Band minimum with Rashba spin–orbit coupling and a Zeeman term, in an oblique lattice with plane group p1

A spin-½ particle in the infinite plane has H = p² + 0.5 p₁σy − 0.5 p₂σx + 0.05 σz + V, where p₁ and p₂ are the components of −i∇ along ∇x and across it (on the side of ∇y), and

V = 0.5 C₁ + 0.3 C₂ + 0.3 C₃
C₁ = sin x
C₂ = cos y
C₃ = cos(x − y)

The coordinates are the phases bᵢ·r of the cell's reciprocal basis, so ∇² = ∂x² + 0.5∂x∂y + 2∂y², with energies in units of ħ²b₁²/2m. Reciprocal vectors G = (h, j) have integer entries, and |G|² = h² + 0.5hj + 2j². Bound its least energy E₁ over all Bloch vectors. Γ is the point k = 0.

Bounds are rounded outwards (lower ones down, upper ones up), and squared distances are rounded up. Percentages come from the printed numbers.

Term by term V ≥ −(0.5×1 + 0.3×1 + 0.3×1) = −1.1, and subdividing the cell proves V ≥ v = −0.962. First bound E₀, the least energy of p² + V, whose eigenfunction is positive and so fully symmetric.

function | t = p² | mean square
f₁ = 1 | 0 | 1
f₂ = sin x | 1 | 1/2
f₃ = cos y | 2 | 1/2
f₄ = sin y | 2 | 1/2
f₅ = cos(x − y) | 2.5 | 1/2
f₆ = sin(x − y) | 2.5 | 1/2
f₇ = sin(x + y) | 3.5 | 1/2
f₈ = cos 2x | 4 | 1/2
f₉ = sin(2x − y) | 5 | 1/2

C₁f₁ = f₂
C₂f₁ = f₃
C₃f₁ = f₅
Vf₁ = 0.5 f₂ + 0.3 f₃ + 0.3 f₅
C₁f₂ = (1/2) f₁ − (1/2) f₈
C₂f₂ = (1/2) f₆ + (1/2) f₇
C₃f₂ = (1/2) f₄ + (1/2) f₉
Vf₂ = 0.25 f₁ + 0.15 f₄ + 0.15 f₆ + 0.15 f₇ − 0.25 f₈ + 0.15 f₉

Orthogonal to f₁ and f₂, p² + V ≥ t + v ≥ 1 − 0.962 = 0.038. So E = −0.176 is a lower bound if the Schur complement of p² + V − E on f₁ and f₂ is nonnegative. Each other function lowers that by at most the product of its couplings over t + v − E, which leaves [[a, b], [b, c]], with
a = 0.176 − 0.045/1.214 − 0.045/1.714 ≥ 0.1126
c = 0.588 − 0.01125/1.214 − 0.01125/1.714 − 0.01125/2.714 − 0.03125/3.214 − 0.01125/4.214 ≥ 0.5556
b = 0.25
As a > 0 and ac ≥ b², E₀ ≥ −0.176. From above, f₁ + u f₂ has energy (0.5 u + 0.5 u²)/(1 + 0.5 u²), and u = −0.45 gives E₀ ≤ −0.112. More functions give −0.15491 ≤ E₀ ≤ −0.15490.

Without V the least energy is min [p² − √(0.25 p² + 0.0025)] = −0.0725, so E₁ ≥ −1.0345. Multiplying the minimizing spinor plane wave by that eigenfunction gives E₁ ≤ E₀ − 0.0725 ≤ −0.2274. Completing squares, H = (p₁ + 0.25σy)² + (p₂ − 0.25σx)² − 0.125 + 0.05σz + V. A gauge field, even a matrix one, can't bring the kinetic energy below that of the spinor's modulus, so this diamagnetic inequality gives E₁ ≥ E₀ − 0.125 − 0.05 ≥ −0.3300. Or give a share s of p² to the spin terms and the rest to V, and add the two parts' least energies. These rows include the best of s = 0.1, 0.2, …, 0.9:

s | spin part ≥ | lattice part ≥ | E₁ ≥
0.2 | −0.3145 | −0.1878 | −0.5023
0.4 | −0.1603 | −0.2368 | −0.3971
0.6 | −0.1102 | −0.3160 | −0.4262

The zone is a polygon with corners (19/31, −14/31), (12/31, 14/31), (12/31, −17/31), (−12/31, 17/31), (−12/31, −14/31) and (−19/31, 14/31). Keep 78 spinor waves, and use H ≥ p² − 0.5 |p| − 1.012 on the rest, with |p| ≥ |G| − max |k|, in a Schur complement at energy 0.7, to get a lower matrix. Cut the domain into cells, and let μ be the lower matrix's least eigenvalue at k, which is at most the lowest band there. For any point c, μ − |k − c|² is concave in k, so its least value at the corners bounds the whole cell. With rounded entries, eight triangles give E₁ ≥ −0.4758:

corners | μ there | c | squared distance to c | least difference
(0, 0), (−12/31, −14/31), (−19/31, 14/31) | −0.2332, −0.0716, −0.0805 | (−0.49, 0) | 0.2401, 0.3953, 0.3953 | −0.4758
(0, 0), (−12/31, 17/31), (−19/31, 14/31) | −0.2332, −0.0716, −0.0805 | (−0.21, 0.19) | 0.0964, 0.2566, 0.2466 | −0.3296
(7/62, 3/62), (−12/31, 17/31), (0, 0) | −0.2414, −0.0716, −0.2332 | (−0.1, 0.22) | 0.0860, 0.2510, 0.0958 | −0.3290
(7/62, 3/62), (12/31, 14/31), (−12/31, 17/31) | −0.2414, −0.0805, −0.0716 | (0.01, 0.26) | 0.0893, 0.2518, 0.2668 | −0.3384
(19/31, −14/31), (−12/31, −14/31), (0, 0) | −0.0716, −0.0716, −0.2332 | (0.07, −0.28) | 0.3071, 0.3071, 0.1519 | −0.3851
(19/31, −14/31), (7/62, 3/62), (0, 0) | −0.0716, −0.2414, −0.2332 | (0.26, −0.15) | 0.2533, 0.0858, 0.0931 | −0.3272
(19/31, −14/31), (12/31, −17/31), (−12/31, −14/31) | −0.0716, −0.0805, −0.0716 | (0.11, −0.45) | 0.2526, 0.0826, 0.2476 | −0.3242
(19/31, −14/31), (12/31, 14/31), (7/62, 3/62) | −0.0716, −0.0805, −0.2414 | (0.5, 0) | 0.3952, 0.3952, 0.1452 | −0.4757

Ritz's value at about (−0.014, 0.156), found by the bisection below, gives E₁ ≤ −0.250018. The slack is the distance to the best upper bound, as a share of E₀ − E₁ ≈ 0.0951. Now bisect the worst cell repeatedly, each half keeping its parent's bound if that is better. Here the corner values and distances aren't rounded.

method | E₁ ≥ | slack | time
diamagnetic | −0.3300 | 84% | –
sharing, s = 0.4 | −0.3971 | 155% | –
four triangles | −0.7212 | 495% | 23 ms
eight triangles | −0.4713 | 233% | 59 ms
30 triangles | −0.2798 | 31% | 0.3 s
120 triangles | −0.2521 | 2.2% | 1.2 s
500 triangles | −0.250019 | 0.0011% | 5.4 s

So −0.250019 ≤ E₁ ≤ −0.250018. At Γ the band is at least −0.2332, so the minimum isn't there. The spin terms gain between 1.31 and 1.32 times what they do without V. At other couplings:

spin–orbit terms times | E₀ − E₁ | without V | a near-best k
0.5 | [0.0563, 0.0564] | 0.0500 | (0, 0)
1 | [0.0951, 0.0952] | 0.0725 | (−0.01, 0.16)
1.5 | [0.2014, 0.2024] | 0.1451 | (−0.52, 0.20)